Casimir bounds for spins 1/2 on a triply bridged pair of tetrahedra

All 8 sites have spin s = 1/2. H = Σ J Sᵢ·Sⱼ over 15 bonds:
J = 4 on 2–7, 3–6, 4–5
J = 1 on 1–2, 1–3, 1–4, 2–3, 2–4, 3–4, 5–6, 5–7, 5–8, 6–7, 6–8, 7–8
Bound E₀, the lowest of its 256 energies, by splitting H into solvable pieces.

Bounds are rounded outwards (lower ones down, upper ones up). Gaps, the slack and its shares come from the printed numbers.

If H is a sum of pieces, E₀ is at least the sum of their lowest eigenvalues. S(A) sums the spins on the sites A, so S(A)² = Σ s(s+1) + 2Σ Sᵢ·Sⱼ. Two such spins of sizes a and b, coupled to c (written a ⊗ b → c), have S(A)·S(B) = [c(c+1) − a(a+1) − b(b+1)]/2. Images are under the 12 symmetries generated by (3 4)(5 6), (2 3)(6 7) and (1 8)(2 5)(3 6)(4 7).

Minimizing each bond, E₀ ≥ −12×(1/2)×(1/2 + 1) − 3×4×(1/2)×(1/2 + 1) = −18. That would need S₂·S(1,3,4,7) = −4×0.75 = −3, below its minimum −1.5.

A star is a site with some of its neighbours. A linear program shares the couplings among stars:
  S₂·S(1,7) ≥ −(1/2)×(1 + 1) = −1; likewise S₃·S(1,6), S₄·S(1,5), S₅·S(4,8), S₆·S(3,8) and S₇·S(2,8)
  0.5 S₂·S(3,7) ≥ −0.5×(1/2)×(1 + 1) = −0.5 [12 images]
Pairs in several pieces get their full J: 2×0.5 = 1 on 2–3; 2×1 + 4×0.5 = 4 on 2–7 (and pairs equivalent by symmetry). So E₀ ≥ −6×1 − 12×0.5 = −12. Triangles and tetrahedra such as S(1,2,3,4)² gain nothing. Bicliques such as S(1,2)·S(3,4) gain nothing.

S(A)², S(B)² and S(A)·S(B) commute, so mixed pieces are solvable too, bonded or not:
  (3/16) S(1,2,3,6,7)² ≥ (3/16)×(1/2)×(3/2) = 9/64 [6 images]
  −(3/8) S₁·S(5,6,7) + (1/16) S(5,6,7)² is least at 1/2 ⊗ 3/2 → 2: −(3/8)×(3/4) + (1/16)×(15/4) = −3/64 [2 images]
  −(3/8) S₂·S(5,6,8) + (1/16) S(5,6,8)² is least at 1/2 ⊗ 3/2 → 2: −(3/8)×(3/4) + (1/16)×(15/4) = −3/64 [6 images]
  (5/2) S₂·S₇ ≥ −(5/2)×(1/2)×(1/2 + 1) = −15/8; likewise S₃·S₆ and S₄·S₅
Pairs in several pieces get their full J: 2×3/8 + 2×1/8 = 1 on 1–2, 2–3; 2×3/8 − 2×3/8 = 0 on 1–5, 2–5; 5/2 + 4×3/8 = 4 on 2–7 (and pairs equivalent by symmetry). Subtract the squares' s(s+1) terms, (57/8)×(3/4) = 171/32. So E₀ ≥ 6×9/64 − 2×3/64 − 6×3/64 − 3×15/8 − 171/32 = −21/2.

Any state's mean energy bounds E₀ from above. A collinear state with 2, 3, 5, 8 down frustrates 1–4, 2–3, 5–8, 6–7 and gives −3×1 − 8×0.25 + 4×0.25 = −4. In a coupled state Sᵢ acts as gᵢS(A) (projection theorem), with g = 1 at first. Joining A to B adds the energy K times the product S(A)·S(B), where K = Σ J gᵢgⱼ over the bonds between them:
  S₃ with S₆, 1/2 ⊗ 1/2 → 0: product (0 − 0.75 − 0.75)/2 = −0.75, K = 4, energy −3.
  S₁ with S₈, 1/2 ⊗ 1/2 → 0: product (0 − 0.75 − 0.75)/2 = −0.75, K = 0, energy 0.
  S₂ with S₇, 1/2 ⊗ 1/2 → 0: product (0 − 0.75 − 0.75)/2 = −0.75, K = 4, energy −3.
  S₄ with S₅, 1/2 ⊗ 1/2 → 0: product (0 − 0.75 − 0.75)/2 = −0.75, K = 4, energy −3.
So E₀ ≤ −3×3 = −9, with S = 0.

method | certified E₀ | relative gap to −9.6687
15 bonds | ≥ −18.0000 | 86%
+ 74 stars | ≥ −12.0000 | 24%
+ 10 triangles and tetrahedra | ≥ −12.0000 | 24%
+ 9 bicliques | ≥ −12.0000 | 24%
17 pieces as above | ≥ −10.5000 | 8.6%
SDP, ⟨O†O⟩ ≥ 0 for O linear in the spins (6 moments, <0.1 s) | ≥ −12.0001 | 24%
SDP, O quadratic (34 moments, <0.1 s) | ≥ −9.6776 | 0.092%
collinear | ≤ −4.0000 | 59%
coupled | ≤ −9.0000 | 6.9%
diagonalization (blocks ≤ 28, <0.1 s) | −9.6688 to −9.6687 | 0

Uncertified ⟨Sᵢ·Sⱼ⟩, averaged over images, in the ground state (coupled state in brackets): −0.139 (0.000) on 1–2, −0.056 (0.000) on 2–3, −0.708 (−0.750) on 2–7. The last split's slack, −9.6687 + 10.5 = 0.8313, divides among its pieces by how far their means in that state (from unrounded correlations) exceed their minima:
piece | mean | minimum | share with images
−0.375 S₂·S(5,6,8) + 0.0625 S(5,6,8)² | 0.0205 | −3/64 | 49%
2.5 S₂·S₇ | −1.771 | −1.875 | 38%
−0.375 S₁·S(5,6,7) + 0.0625 S(5,6,7)² | −0.005 | −3/64 | 10%
0.1875 S(1,2,3,6,7)² | 0.1458 | 9/64 | 4%
Rounding makes the shares total 101%.

Diagonalization finds S = 0 for the ground state. It puts other total spins, led by 1, above −9.3875, so at least 0.2812 higher.